Moment hierarchy for a compass-type model on the bilayer square lattice, K = (1, 1)

Spins 1/2 with Pauli matrices σ = (X, Y, Z) sit on the infinite bilayer square lattice. Its 2D cell has two sites (A1, A2), and A1(1,0) is A1 shifted by (1,0) cells. Each cell's five bonds form two symmetry classes:
class 1, K₁ = 1: x-bonds A1–A1(1,0), A2–A2(0,1); y-bonds A1–A1(0,1), A2–A2(1,0) (in a layer, making separate nets)
class 2, K₂ = 1: z-bond A1–A2 (rungs, making dimers)
H = Σ K σᵞᵢσᵞⱼ counts each bond once. Here γ is the bond's own axis. Bound the ground-state energy per site, e.

Bounds and proved ranges are rounded outwards (lower ends down, upper ends up), and a tiny safety margin can shift even round values. Gaps and percentages come from the printed numbers.

Let k₁, k₂ be the means of ⟨σᵞσᵞ⟩ over each class. Then e = 2k₁ + 0.5 k₂. A symmetry that permutes the bonds' axes permutes X, Y and Z with them, by a rotation that includes time reversal if the permutation is odd. Squares give a first bound. Products are symmetrized, so that anticommuting strings cancel, and a string outside H is bounded by ±1.
Call A1 site 0 and A1(1,0), A1(−1,0), A1(0,1), A1(0,−1), A2 sites 1 to 5, with T₁ = X₀X₁+X₀X₂+Y₀Y₃+Y₀Y₄ and T₂ = Z₀Z₅. For V = 3 + T₁ + T₂,
  0 ≤ V² = 9 + 6T₁ + 6T₂ + T₁² + 2T₁T₂ + T₂².
On average T₁ = 4k₁, T₂ = k₂, T₁² ≤ 8, T₁T₂ = 0 and T₂² = 1, so 24k₁ + 6k₂ ≥ −18.
Multiplying by 1/12 gives e ≥ −1.5000.

Any state bounds e from above. These repeat a unit along the given cell vectors, perhaps with commuting or disjoint gates on top, so that interval arithmetic can evaluate them on the infinite lattice.
optimized unit | repeated by | e ≤
four unentangled spins | (1,1) (1,−1) | −1 + 10⁻⁶
four spins with 10 commuting gates exp(−iθSᶻSᶻ), one a bond, in local axes | (1,1) (1,−1) | −1.1763
one 16-site cluster | (2,2) (2,−2) | −1.1610
one 16-site cluster joined by four 4-site gates | (2,2) (2,−2) | −1.1926

The matrix ⟨P†Q⟩ over any list of operators is positive semidefinite in every state. A ground state averaged over symmetries keeps its energy, so entries can be equated under translations and 16 point operations, and many vanish or coincide by spin symmetries and time reversal. Optimizing over the remaining entries, or moments, is a semidefinite program, whose dual certificate is verified in interval arithmetic. The list is centred on A1, with 1 included, and reach is the sum of an operator's sites' distances from the centre, in bonds. For example, with A1, A1(1,0), A1(0,1), A2 as sites 0 to 3, the matrix's real part includes
P \ Q | X₀ | X₁ | iY₀Z₃ | iZ₀Y₂
X₀ | 1 | k₁ | −k₂ | k₁
X₁ | k₁ | 1 | 0 | 0
iY₀Z₃ | −k₂ | 0 | 1 | 0
iZ₀Y₂ | k₁ | 0 | 0 | 1

rung | operators added (how many) | moments | e ≥ | relative gap to −1.1926 | uncertified k₁, k₂ | seconds
1 | X, Y, Z to reach 1 (18); H's own bond strings to reach 1 (5) | 3 | −1.5001 | 26% | −0.67, −0.33 | <0.1
2 | X, Y, Z to reach 8 (774); H's own bond strings to reach 9 (205) | 225 | −1.5001 | 26% | −0.67, −0.33 | 0.7
3 | other Pauli strings on bonds to reach 15 (4520) | 543 | −1.2881 | 8.0% | −0.57, −0.30 | 2
4 | products of spins two steps apart to reach 4 (828) | 916 | −1.2728 | 6.7% | −0.56, −0.30 | 4
5 | three-spin products to reach 4 (1026) | 1248 | −1.2580 | 5.5% | −0.55, −0.30 | 6
6 | H's own bond strings to reach 11 (305); products of spins two steps apart to reach 8 (3420); three-spin products to reach 5 (1836) | 2196 | −1.2560 | 5.3% | −0.55, −0.30 | 25
Three-spin products live on connected triples.

Starting from rung 5's −1.2580, each group of operators is either dropped or extended by one shell, and the extensions' gains were used to choose rung 6:
operators | e ≥ if dropped | next reach (how many) | moments | e ≥ if extended
X, Y, Z | −1.2792 | not run | – | –
H's own bond strings | −1.2590 | 11 (305) | 1383 | −1.2579
other Pauli strings on bonds | −1.2813 | not run | – | –
products of spins two steps apart | −1.2695 | 6 (1908) | 1431 | −1.2574
three-spin products | −1.2728 | 5 (1836) | 1654 | −1.2577
Dropping other Pauli strings on bonds costs most, 0.0233 or 36% of that rung's gap. Of the extensions that were run, that of products of spins two steps apart gains most, 0.0006 or 0.92% of that rung's gap.

Rung 6 raises the −1.5000 worked out above to −1.2560, with a separate certificate that isn't printed. So −1.2560 ≤ e ≤ −1.1926, which is 0.1926 to 0.2560 below the unentangled state's −1. Diagonalizing 16 sites with periods (2,2) (2,−2) gives an uncertified −1.2834, which the lower bound rules out for the infinite lattice. Minimizing and maximizing a mean under rung 5 and e ≤ −1.1926 bounds it too.
symmetry-averaged mean | rung 6, uncertified | best trial state | proved range
k₁ | −0.553 | −0.532 | −0.591 to −0.453
k₂ | −0.299 | −0.256 | −0.573 to −0.021

At other values of K₂, rung 5 and a state with commuting gates, its repeating unit and angles chosen afresh for each row, give these bounds, beside the rung's uncertified means:
K₂ | e ≥ | e ≤ | relative gap | k₁ | k₂
0.25 | −1.1872 | −1.1245 | 5.6% | −0.59 | −0.08
0.5 | −1.2017 | −1.1349 | 5.9% | −0.58 | −0.15
0.75 | −1.2253 | −1.1521 | 6.4% | −0.57 | −0.23
1.25 | −1.2997 | −1.2074 | 7.6% | −0.53 | −0.37
1.5 | −1.3505 | −1.2454 | 8.4% | −0.51 | −0.44
2 | −1.4787 | −1.2286 | 20% | −0.45 | −0.58